Weighted clusters for a compass-type model on the rhombus-decorated tungsten carbide net, K = (1, 1)

Spins 1/2 with Pauli matrices σ = (X, Y, Z) sit on the infinite tungsten carbide net with every bond replaced by two paths of two bonds. Its 3D cell has 14 sites (A1, A2, B1 to B8, C1 to C4), and B3(−1,0,0) is B3 shifted by (−1,0,0) cells. Each cell's 24 bonds form two symmetry classes:
class 1, K₁ = 1: x-bonds A1–B1, A1–B2, A1–B3(−1,0,0), A1–B4, A1–B5, A1–B6(0,0,1), A1–B7(−1,0,1), A1–B8; y-bonds A2–B1(1,0,0), A2–B2, A2–B3, A2–B4(0,0,−1), A2–B5(1,0,−1), A2–B6, A2–B7, A2–B8 (making sheets)
class 2, K₂ = 1: x-bonds A2–C1(0,−1,0), A2–C2(0,−1,−1), A2–C3, A2–C4(0,−1,0); y-bonds A1–C1, A1–C2, A1–C3(0,1,1), A1–C4 (making one-dimensional strands)
H = Σ K σᵞᵢσᵞⱼ counts each bond once. Here γ is the bond's own axis. Bound the ground-state energy per site, e.

Bounds are rounded outwards (lower ones down, upper ones up). Gaps and percentages come from the printed numbers.

Let k₁, k₂ be the means of ⟨σᵞσᵞ⟩ over each class. Then e = (8/7)k₁ + (4/7)k₂. A symmetry that permutes the bonds' axes permutes X, Y and Z with them, by a rotation that includes time reversal if the permutation is odd. A site's half of its bonds splits by axis into anticommuting sums, with norms (4, 2) at A1, (0.5, 0.5) at B1 and (0.5, 0.5) at C1. Their squares add, so e ≥ −(1/7)√(4² + 2²) − (4/7)√(0.5² + 0.5²) − (2/7)√(0.5² + 0.5²) ≥ −1.2450.

Any state bounds e from above. These repeat a unit along the given cell vectors, perhaps with commuting or disjoint gates on top, so that interval arithmetic can evaluate them on the infinite lattice.
optimized unit | repeated by | e ≤
14 unentangled spins | (1,0,0) (0,1,0) (0,0,1) | −0.9035
14 spins with 24 commuting gates exp(−iθSᶻSᶻ), one a bond, in local axes | (1,0,0) (0,1,0) (0,0,1) | −0.9370
two 14-site clusters | (1,1,−1) (1,0,1) (0,1,0) | −0.9337
two 14-site clusters joined by four 4-site gates | (1,1,−1) (1,0,1) (0,1,0) | −0.9495

For Anderson's cluster bound, spread one cell's total couplings, 16 for k₁ and 8 for k₂, over the matching terms in a cluster, to make an operator W. Averaged over its symmetry copies, ⟨W⟩ = 14e in the ground state, so e ≥ λ/14 for its lowest eigenvalue λ. The weights can be tuned, and other terms added with weights that cancel over equivalent places, since neither changes that average. These are six of 50 clusters tried with tuned weights, each the best trade-off of bound and simplicity in its size range, except V, picked as a weaker contrast:
I, B1 with its two neighbours and two further sites: B1, A1, A2(−1,0,0), C4, C4(−1,−1,0)
II, a class-1 bond with five of its twelve neighbours: A1, B1, A2(−1,0,0), B3(−1,0,0), C4, B2, B7(−1,0,1)
III, a class-1 bond with seven of its twelve neighbours: A1, B1, A2(−1,0,0), B3(−1,0,0), C4, B2, B7(−1,0,1), C3(0,1,1), C1
IV, a class-1 octagon with two of its 36 neighbours and one further site: A1, B1, A2(−1,0,0), B7(−1,0,0), A1(0,0,−1), B6, A2, B2, C4, C3(0,1,0), A2(0,1,0)
V, C1 with its two neighbours and eight further sites: C1, A1, A2(0,1,0), B8, B3(−1,0,0), B3(0,1,0), B8(0,1,0), B4, B5, B4(0,1,−1), B5(1,1,−1)
VI, a class-1 octagon with six of its 36 neighbours: A1, B1, A2(−1,0,0), B7(−1,0,0), A1(0,0,−1), B6, A2, B2, C4, C3(0,1,0), B8, B3(−1,0,0), B4(0,0,−1), B5(0,0,−1)

The table has certified lower bounds on e, with the number of free weights in brackets. The gap is from a row's best bound to the best trial state's energy, relative to that energy's magnitude, 0.9495.
cluster | sites | bonds by class | equal weights | tuned weights | added pair terms | added four-site terms | gap | seconds
I | 5 | 2+2 | −1.1429 | none free | none free | none free | 20% | <0.1
II | 7 | 6+1 | −1.1546 | −1.1154 (5) | −1.0951 (20) | not run | 15% | 0.1
III | 9 | 6+3 | −1.1546 | −1.1154 (7) | −1.0482 (51) | not run | 10% | 2
IV | 11 | 8+4 | −1.1643 | −1.1172 (2) | −1.1172 (8) | not run | 18% | 0.8
V | 11 | 8+2 | −1.2713 | −1.2713 (1) | −1.2713 (6) | not run | 34% | 0.3
VI | 14 | 16+2 | −1.2067 | −1.0973 (3) | −1.0740 (26) | not run | 13% | 23
On III, tuned weights close 19% of the gap from −1.1546 and added pair terms 33%. The 9 sites of III beat the 11 of V by 0.2231.

Number the sites of VI from 1 to 14. Each row's terms share its weight evenly.
for | terms | equal weight | mean in a ground state of that W | tuned weight
k₁ | 1–2, 1–8, 4–5, 5–6 | 4 | −0.248 | 5.7
k₁ | 1–11, 1–12, 5–13, 5–14 | 4 | −0.248 | 5.7
k₁ | 2–3, 3–4, 6–7, 7–8 | 4 | −0.958 | 2.3
k₁ | 3–12, 3–14, 7–11, 7–13 | 4 | −0.958 | 2.3
k₂ | 1–9, 5–10 | 8 | −0.906 | 8
Equal weights let k₁ be −0.958 on 3–12 but −0.248 on the equivalent 1–11. Tuning gives these two terms the weights 0.58 and 1.4, and both means become −0.625 in a mixture of the tuned W's lowest states. With these rounded weights, interval Cholesky factorization proves W ≥ −15.3628, so e ≥ −1.0974. The table's −1.0973 comes from a separate certificate, with the weights tuned to seven decimals.

That optimum still tells apart operators that the lattice makes equivalent. Added terms equalize the set below, the best of up to four tried, using one of the 23 further free weights.
added terms | mean beforehand | weight
X₂X₁₂, X₈X₁₁, X₆X₁₃, X₄X₁₄ | 0.657 | 3.22
Y₂Y₁₂, Y₈Y₁₁, Y₆Y₁₃, Y₄Y₁₄ | 0.492 | −3.22
The five earlier weights are now 7.66, 7.66, 0.34, 0.34, 8. With this rounding, W ≥ −15.0351, so e ≥ −1.0740, a gain of 0.0234.

The best lower bound is the table's entry for III with added pair terms, whose certificate isn't printed. So −1.0482 ≤ e ≤ −0.9495, which is 0.0460 to 0.1447 below the unentangled state's −0.9035. Diagonalizing 14 sites with periods (1,0,0) (0,1,0) (0,0,1) gives an uncertified −0.9686.
uncertified mean | optimum of cluster III | best trial state | difference × coefficient in e
k₁ | −0.6625 | −0.6137 | 0.0558
k₂ | −0.5093 | −0.4344 | 0.0428
The last column adds up to 0.0986, which differs from cluster III's gap of 0.0987 owing to rounding.

Retuning cluster II, without added terms, at other values of K₂ gives these bounds, beside its uncertified means:
K₂ | e ≥ | k₁ | k₂
0.25 | −0.8671 | −0.70 | −0.47
0.5 | −0.9400 | −0.68 | −0.55
0.75 | −1.0235 | −0.66 | −0.62
1.25 | −1.2142 | −0.62 | −0.71
1.5 | −1.3187 | −0.59 | −0.75
2 | −1.5409 | −0.54 | −0.80
Used as a trial state at another K₂, the original ground state has energy e + ((4/7)k₂)(K₂ − 1), which can't be below that row's bound. Since e ≤ −0.9495, K₂ = 0.25 gives k₂ ≤ (−0.8671 + 0.9495)/(−3/7) ≤ −0.192.